Can the atom dπ⁻ bind an electron?

With rounded mass ratios and Coulomb forces alone, (d, π⁻, e⁻) has masses 3670, 273 and 1 and charges 1, −1 and −1. In the 3D continuum (ħ = 1),
H = p₁²/7340 + p₂²/546 + p₃²/2 − 1/r₁₂ − 1/r₁₃ + 1/r₂₃.
E is the bottom of the spectrum at zero total momentum.

Bounds within the proof are rounded outwards (lower ones down, upper ones up), with their coefficients rounded in the safe direction. Percentages come from the printed numbers.

1. Splitting off the atom. The atom's reduced mass is at least 254, so its ground state φ lies at least 95.25 below its other states. Particle 3, at R from the atom's centre of mass, has a reduced mass M < 1 and feels W = 1/r₂₃ − 1/r₁₃. Write ψ = φ·f(R) + χ, with χ orthogonal to φ at each R. The energy above the atom is then χ's part, f's part and their cross term. Without the repulsion, particle 3's kinetic energy and attraction are at least the hydrogenic −M/2. So χ's part is at least 94.75‖χ‖².

2. The static potential. In φ, particles 1 and 2 form clouds e^(−7340r) and e^(−546r) about the centre of mass, so W averages to (3670 + 1/R)e^(−7340R) − (273 + 1/R)e^(−546R). With x = 273R the negative term is x(1 + x)e^(−2x)/(273R²) < 0.3/(273R²), so the average is above −0.0011/R².

3. The coupling. With t = r/R, R²/|R − r|² averages over directions to Σ t^(2ℓ)/(2ℓ + 1) for t < 1, and to Σ t^(−2ℓ−2)/(2ℓ + 1) for t > 1. The ℓ = 0 term is at most 1, and the rest integrate over ln r to Σ 1/(2ℓ(ℓ + 1)) = 1/2. A cloud e^(−2x) has the weight 4x³e^(−2x) ≤ 13.5e^(−3) < 0.68 per unit of ln r. So each term of W has a mean square below (1 + 0.68/2)/R², and, as their signs differ, ⟨W²⟩ < 2.68/R². Using up χ's margin, 2|⟨χ|W|φf⟩| ≤ 94.75‖χ‖² + 0.0283∫f²/R², since 2.68/94.75 ≤ 0.0283.

4. Hardy's inequality. The kinetic energy of f is at least ∫f²/(8R²), and 0.0011 + 0.0283 < 1/8. So no state lies below the atom, while spreading f out approaches it.

Result: E is exactly the atom's energy, −3670·273/(2·3943) ≈ −127.0, so nothing binds. The proof uses 23.5% of Hardy's term. It would still work for a third particle of mass 4.1, as 0.0011 + 2.68/(95.25 − 4.1/2) ≤ 1/(8·4.1).

Second case. With rounded mass ratios and Coulomb forces alone, (d, π⁻, e⁺) has masses 3670, 273 and 1 and charges 1, −1 and 1. In the 3D continuum (ħ = 1),
H = p₁²/7340 + p₂²/546 + p₃²/2 − 1/r₁₂ + 1/r₁₃ − 1/r₂₃.

1. Splitting off the atom. The atom's reduced mass is at least 254, so its ground state φ lies at least 95.25 below its other states. Particle 3, at R from the atom's centre of mass, has a reduced mass M < 1 and feels W = 1/r₁₃ − 1/r₂₃. So χ's part is at least 94.75‖χ‖².

2. The static potential. In φ, particles 1 and 2 form clouds e^(−7340r) and e^(−546r) about the centre of mass, so W averages to (273 + 1/R)e^(−546R) − (3670 + 1/R)e^(−7340R). That's positive, as the attracting cloud is the wider.

3. The coupling. As in the last case.

4. Hardy's inequality. The kinetic energy of f is at least ∫f²/(8R²), and 0.0283 < 1/8.

Result: E is exactly the atom's energy, −3670·273/(2·3943) ≈ −127.0, so nothing binds. The proof uses 22.6% of Hardy's term. It would still work for a third particle of mass 4.3, as 2.68/(95.25 − 4.3/2) ≤ 1/(8·4.3).